Spin-polarized electrons in the n = 1 Landau level at ν = 3/5 with Rytova–Keldysh repulsion: bounds in the thermodynamic limit

Spin-polarized electrons are restricted to the n = 1 Landau level of the infinite plane, at filling ν = 3/5. In units of the magnetic length ℓ and e²/ℓ, the potential's Fourier transform is 2πf(q)/q with f = 1/(1 + q), the level's form factor is F(q) exp(−q²/4) with F = 1 − (1/2) q², and a uniform background cancels the q = 0 term. Bound e, the least energy per particle of a translation-invariant state.

Bounds are rounded outwards (lower ones down, upper ones up). Gaps come from the printed numbers.

A full level has the exchange energy −X, with X = ½∫ f F² exp(−q²/2) dq ≈ 0.28466 (rounded up), and uniform Hartree–Fock has e₀ = −νX ≈ −0.1708. Fourier components b_G of the local filling add Σ b_G² U(G)/(2ν), where U is the direct minus the exchange potential. These periodic states (the crystals are triangular), averaged over translations, bound e from above. Each shows its first shells with |b_G| > 0.002, with U at the unrounded G, and r collects the other shells and the rounding.
Stripes of wave number 1.25, G ≈ 1.25, 2.50, 3.75: e₀ + (5/6)·[2·0.303²·(−0.431) + 2·0.094²·(−0.354) + 2·0.062²·(−0.277) + r] ≤ −0.246, with r ≈ −0.003.
Hole crystal, G ≈ 1.70, 2.95, 3.41: e₀ + (5/6)·[6·0.193²·(−0.400) + 6·0.048²·(−0.332) + 6·0.018²·(−0.302) + r] ≤ −0.249, with r ≈ −0.0002.
Two-hole bubbles, G ≈ 1.20, 2.09, 2.41: e₀ + (5/6)·[6·0.177²·(−0.429) + 6·0.012²·(−0.372) + 6·0.042²·(−0.358) + r] ≤ −0.2517, with r ≈ −0.0124.
Three-hole bubbles, G ≈ 0.98, 1.70, 1.97: e₀ + (5/6)·[6·0.174²·(−0.384) + 6·0.019²·(−0.400) + 6·0.047²·(−0.379) + r] ≤ −0.244, with r ≈ −0.0124.

The pair projector on relative angular momentum m has the Fourier transform 4π L_m(q²) exp(−q²/2), with Laguerre's L_m. A positive-definite interaction costs at least its Hartree energy less its self-energy, which for that projector is ν − (−1)^m per particle. Pairs with even m don't occur, so their energies can be changed freely, and the others can be lowered. So add any pair energies w_m with w_m ≤ 0 for odd m and P(q) = f F² + 2q Σ w_m L_m(q²) ≥ 0 for q ≥ 0. As hole pairs can't be negative, the number of pairs per particle at each odd m is also at least 2(2ν − 1)/ν = 2/3. Then e ≥ −X − (2/5) Σ_even w_m + (14/15) Σ_odd w_m.
With w₀, …, w₄ = −0.027, 0, −0.026, −0.005, 0, Σ w_m L_m(x) = −0.058 + 0.067 x − 0.041 x²/2! + 0.005 x³/3!, at x = q². An exact root count shows P ≥ 0, with local minima of 0.0010 at q ≈ 1.46 and 0.010 at q ≈ 3.07. So e ≥ −0.28466 + (−2/5)·(−0.053) + (14/15)·(−0.005) ≥ −0.2682.

The table gives the best such bound, with w_m to six places, as more m are used, so its rows are separate certificates that can beat the more coarsely rounded working above. It also describes the dual optimum (uncertified): the rings where P = 0, which carry all its structure factor, and its pairs per particle in each channel, which would be 6/5 without correlations.
m ≤ | e ≥ | gap | first rings, q | pairs, m = 1, 3, … | time
0 | −0.2847 | 41% | – | – | 60 ms
2 | −0.2847 | 41% | – | – | 0.1 s
4 | −0.2680 | 20% | 1.47, 3.01 | 0.92, 0.67 | 0.4 s
6 | −0.2677 | 20% | 1.52, 3.00, 3.61 | 0.87, 0.67, 2.51 | 0.2 s
8 | −0.2677 | 20% | 1.52, 2.99, 3.61 | 0.87, 0.67, 2.50, 1.46 | 90 ms
12 | −0.2676 | 20% | 1.50, 2.89, 3.45 | 0.88, 0.67, 2.40, 1.28 | 0.3 s
20 | −0.2676 | 20% | 1.50, 2.84, 3.23 | 0.88, 0.67, 2.38, 1.24 | 0.5 s
32 | −0.2676 | 20% | 1.49, 2.82, 3.15 | 0.89, 0.67, 2.31, 1.37 | 1 s
So −0.2676 ≤ e ≤ −0.2517, with the lower bound from the row m ≤ 12, whose own certificate isn't printed. Gaps are shares of e₀ − (−0.2517) = 0.0809, and include the trial state's error.

Other fillings, with m ≤ 20:
ν | e ≥ | e ≤ | best state tried
1/6 | −0.2258 | −0.2145 | electron crystal
1/4 | −0.2464 | −0.2266 | electron crystal
1/3 | −0.2545 | −0.2300 | electron crystal
2/5 | −0.2590 | −0.2352 | two-electron bubbles
1/2 | −0.2651 | −0.2421 | two-electron bubbles